Ground-state conditions on ⟨Z⟩ for the mixed-field Ising antiferromagnet on the Kekulé honeycomb lattice, J = (1, 0.6), g = 1.2, h = 0.8

Spins 1/2 with Pauli matrices X, Y, Z sit on the infinite Kekulé honeycomb lattice. Its 2D cell has six sites (A1 to A6), and A6(0,−1) is A6 shifted by (0,−1) cells. Each cell's nine bonds form two symmetry classes:
class 1, J₁ = 1: A1–A2, A1–A4, A2–A3, A3–A6, A4–A5, A5–A6 (making hexagons)
class 2, J₂ = 0.6: A1–A6(0,−1), A2–A5(1,−1), A3–A4(1,0) (making dimers)
H = Σ J ZᵢZⱼ − h Σ Xᵢ − g Σ Zᵢ counts each bond once, with g = 1.2 and h = 0.8. Bound m, the mean of ⟨Z⟩ over the sites, from both sides, for every periodic state that has the least energy per site, e.

Bounds and ranges are rounded outwards (lower ends down, upper ends up). Widths and percentages come from the printed numbers.

Let z₁, z₂ be the means of ⟨ZZ⟩ over each class, x that of ⟨X⟩ over the sites and m that of ⟨Z⟩ over the sites. Then e = z₁ + 0.3 z₂ − 0.8 x − 1.2 m. A ground state is stationary, ⟨[H, O]⟩ = 0 for any local O. It is also stable, ⟨P†[H, P]⟩ ≥ 0, as no local operator P can lower its energy (Bratteli–Kishimoto–Robinson). Both conditions are linear in the state, so they survive averaging over symmetries.

Call A1 site 0 and its neighbours A2, A4, A6(0,−1) sites 1 to 3. Then
  [H, Z₀]/2i = 0.8 Y₀
  [H, Y₀]/2i = 1.2 X₀ − 0.8 Z₀ − X₀Z₁ − X₀Z₂ − 0.6 X₀Z₃
For P = aZ₀ + ibY₀, stability reads a²(0.8 x) + 2ab(0.8) + b²(1.2 m + 0.8 x − 2z₁ − 0.6 z₂) ≥ 0 for all real a and b. In particular a = ±b gives 1.6 x + 1.2 m − 2z₁ − 0.6 z₂ + 1.6 ≥ 0 and 1.6 x + 1.2 m − 2z₁ − 0.6 z₂ − 1.6 ≥ 0.
Stationarity of Y₀Z₁, with equivalent strings merged, is
  −x + 1.2 ⟨X₀Z₁⟩ + 0.8 ⟨Y₀Y₁⟩ − 0.8 z₁ − ⟨X₀Z₁Z₂⟩ − 0.6 ⟨X₀Z₁Z₃⟩ = 0.

Any state bounds e from above. These repeat a unit along the given cell vectors, perhaps with commuting or disjoint gates on top, so that interval arithmetic can evaluate them on the infinite lattice.
optimized unit | repeated by | e ≤
six unentangled spins | (1,0) (0,1) | −1.4520
six spins with 9 commuting gates exp(−iθSᶻSᶻ), one a bond, in local axes | (1,0) (0,1) | −1.4545
one 12-site cluster | (1,0) (1,−2) | −1.4544
one 12-site cluster joined by three 4-site gates | (1,0) (1,−2) | −1.4548

The matrix ⟨P†Q⟩ over any list of operators is positive semidefinite in every state. A ground state averaged over symmetries keeps its energy, so entries can be equated under translations and 12 point operations, and many vanish or coincide by spin symmetries and time reversal. Optimizing over the remaining entries, or moments, is a semidefinite program, whose dual certificate is verified in interval arithmetic. The list is centred on A1, with 1 included, and reach is the sum of an operator's sites' distances from the centre, in bonds. This positivity uses X, Y, Z to reach 3 (57); H's own bond strings to reach 3 (9); other Pauli strings on bonds to reach 1 (24); products of spins two steps apart to reach 2 (81). Stability uses X, Y, Z to reach 2 (30); bond strings to reach 1 (27). The equations come from those short products O of two listed operators whose commutator needs no new moment. Each row minimizes and maximizes m, and also e where no trial energy is assumed.
row | constraints | moments | equations | m | width, of the possible 2 | e | seconds for m
1 | positivity, and e at most the unentangled state's | 1083 | 0 | 0.033 to 0.100 | 3.4% | ≥ −1.4577 | 3
2 | positivity, and e at most the best trial state's | 1083 | 0 | 0.041 to 0.089 | 2.4% | ≥ −1.4577 | 3
3 | positivity and stationarity, with no trial state | 1083 | 49 | −0.978 to 0.739 | 86% | −1.4574 to 2.5842 | 2
4 | row 3, and stability for P on one site | 1083 | 49 | 0.053 to 0.320 | 13% | −1.4574 to −1.0363 | 4
5 | row 3, and stability for sums of one-site operators | 1116 | 63 | 0.056 to 0.288 | 12% | −1.4574 to −1.1023 | 4
6 | row 5, with bond strings in those sums | 1317 | 137 | 0.060 to 0.249 | 9.5% | −1.4574 to −1.2065 | 7
7 | row 6 without stationarity | 1317 | 0 | 0.059 to 0.258 | 10% | −1.4577 to −1.1910 | 5
8 | row 6, and e at most the best trial state's | 1317 | 137 | 0.060 to 0.068 | 0.40% | ≥ −1.4574 | 6
9 | row 8 with longer lists | 3222 | 359 | 0.060 to 0.065 | 0.25% | ≥ −1.4558 | 54

Row 9 takes H's own bond strings to reach 5 (21); other Pauli strings on bonds to reach 3 (72); three-spin products to reach 2 (81) for positivity and X, Y, Z to reach 3 (57) for stability. The trial energy alone (row 2) leaves a window of 0.048, stability and stationarity alone (row 6) leave 0.189, and together (row 8) they leave 0.008. With no wavefunction at all, the conditions prove e ≤ −1.2065, which is weaker than even the unentangled state.

The rows' certificates aren't printed. Row 9 gives the best lower bound on e, and a trial state the best upper one. So −1.4558 ≤ e ≤ −1.4548. Diagonalizing 12 sites with periods (1,0) (1,−2) gives an uncertified −1.4549.
The result is 0.060 ≤ m ≤ 0.065, from row 9. The unentangled state has 0.058, which is ruled out, and the best trial state has 0.061. Row 8 also bounds other symmetry-averaged means:
mean | proved range
z₁ | −0.829 to −0.808
z₂ | −0.825 to −0.798
x | 0.384 to 0.407
ZZ on A1–A3 (2 steps apart) | 0.804 to 0.831
ZZ on A1–A3(−1,0) (2 steps apart) | 0.801 to 0.830
ZZ on A1–A6 (3 steps apart) | −0.824 to −0.788

At other fields, row 6 needs no trial state to give:
h | m | e | width of e's range, relative to its lower end
0.2 | 0.004 to 0.357 | −1.3098 to −0.6915 | 47%
0.4 | 0.016 to 0.309 | −1.3392 to −0.8610 | 36%
0.6 | 0.036 to 0.272 | −1.3883 to −1.0336 | 26%
1 | 0.088 to 0.238 | −1.5468 to −1.3808 | 11%
1.2 | 0.118 to 0.233 | −1.6572 to −1.5568 | 6.1%
1.6 | 0.178 to 0.227 | −1.9412 to −1.9144 | 1.4%